A waveguide of width 2 with one bulge

x | 0 | 6 | 10 | 13 | 15 | 21
ceiling | 2 | 2 | 3 | 4 | 4 | 2
floor | 0 | −1 | 0 | 1 | 2 | 0

Two hard walls run straight between these heights, and level beyond them. Bound the eigenvalues λₙ of −∇² below the continuum.

Bounds are rounded outwards (lower ones down, upper ones up), and all levels with the potential V are rounded down. Gaps and percentages come from the printed numbers.

The continuum's edge is π²/4 = 2.467401. A cross-section of width w costs at least V = π²/w², so the lowest level of −f″ + Vf is a lower bound. Trial states f(x) times the local transverse ground state instead see W = V + (π²(a² + ab + b²)/3 + (a − b)²/4)/w², where a and b are the floor's and ceiling's slopes. So every level of −f″ + Wf is an upper bound (Born–Huang).

x | w | a, b | Ww²
0 to 6 | 2 to 3 | −1/6, 0 | 109π²/108 + 1/144 = 9.968
6 to 10 | 3 | 1/4, 1/4 | 17π²/16 = 10.49
10 to 13 | 3 | 1/3, 1/3 | 10π²/9 = 10.97
13 to 15 | 3 to 2 | 1/2, 0 | 13π²/12 + 1/16 = 10.75
15 to 21 | 2 | −1/3, −1/3 | 10π²/9 = 10.97

At the energy edge − κ², the solution that decays on the left starts with f′/f = κ. By Sturm, a level lies lower exactly if f has a node or ends with f′/f < −κ. In unit steps, integrate with each step's least V at κ = 1.2, and with its largest W at κ = 1. The integration carries unrounded values.

to x | w there | least V | f′/f | largest W | f′/f
1 | 13/6 | 2.102 | 1.056 | 2.492 | 1.011
2 | 7/3 | 1.813 | 0.913 | 2.123 | 0.846
3 | 5/2 | 1.579 | 0.778 | 1.831 | 0.667
4 | 8/3 | 1.388 | 0.649 | 1.595 | 0.481
5 | 17/6 | 1.229 | 0.521 | 1.402 | 0.278
6 | 3 | 1.097 | 0.390 | 1.242 | 0.025
7 | 3 | 1.097 | 0.331 | 1.165 | −0.303
8 | 3 | 1.097 | 0.301 | 1.165 | −0.966
9 | 3 | 1.097 | 0.285 | 1.165 | node
10 | 3 | 1.097 | 0.276 | 1.165 | –
11 | 3 | 1.097 | 0.271 | 1.218 | –
12 | 3 | 1.097 | 0.267 | 1.218 | –
13 | 3 | 1.097 | 0.266 | 1.218 | –
14 | 5/2 | 1.097 | 0.265 | 1.721 | –
15 | 2 | 1.579 | 0.599 | 2.689 | –
16 | 2 | 2.467 | 1.129 | 2.742 | –
17 | 2 | 2.467 | 1.193 | 2.742 | –
18 | 2 | 2.467 | 1.199 | 2.742 | –
19 | 2 | 2.467 | 1.200 | 2.742 | –
20 | 2 | 2.467 | 1.200 | 2.742 | –
21 | 2 | 2.467 | 1.200 | 2.742 | –

The first ends above −1.2 with no node, so no level is below 1.027. The second has a node, so λ₁ ≤ 1.468. These and finer steps give these levels, where with V only the first is a bound:

step | levels with V | with W
1 | 1.159, 1.340, 1.606, 1.905, 2.213, 2.467334 | 1.265, 1.510, 1.826, 2.169
1/4 | 1.168, 1.370, 1.658, 1.970, 2.287 | 1.253, 1.471, 1.762, 2.086, 2.4095
1/32 | 1.171, 1.380, 1.674, 1.991, 2.310 | 1.250, 1.461, 1.745, 2.065, 2.3863

Cutting off a lead 1.5 widths down with a Robin wall of coefficient κ leaves a tail that costs at least its threshold minus κ². So λₙ is at least the smaller of that and the cut region's n-th level, which finite elements bound by Lehmann–Goerisch. The same functions, with tails that decay at the rate κ, give upper bounds. Binding is the edge minus the upper bound.

n | κ | lower | upper | binding/edge | gap/binding
1 | 1.106 | 1.24325 | 1.24326 | 49.6% | 0.00082%
2 | 1.011 | 1.44457 | 1.44458 | 41.5% | 0.00098%
3 | 0.8637 | 1.72113 | 1.72114 | 30.2% | 0.0013%
4 | 0.6624 | 2.02845 | 2.02846 | 17.8% | 0.0023%
5 | 0.3542 | 2.34183 | 2.34185 | 5.09% | 0.016%

Neumann cuts at x = 0 and 21 leave level 6 at or above 2.628, so exactly five levels lie below the edge. Of the binding energies of the first five, in steps of 1/32, V gives 106%, 106%, 106%, 109% and 125%, and W gives 99%, 98%, 97%, 92% and 65%.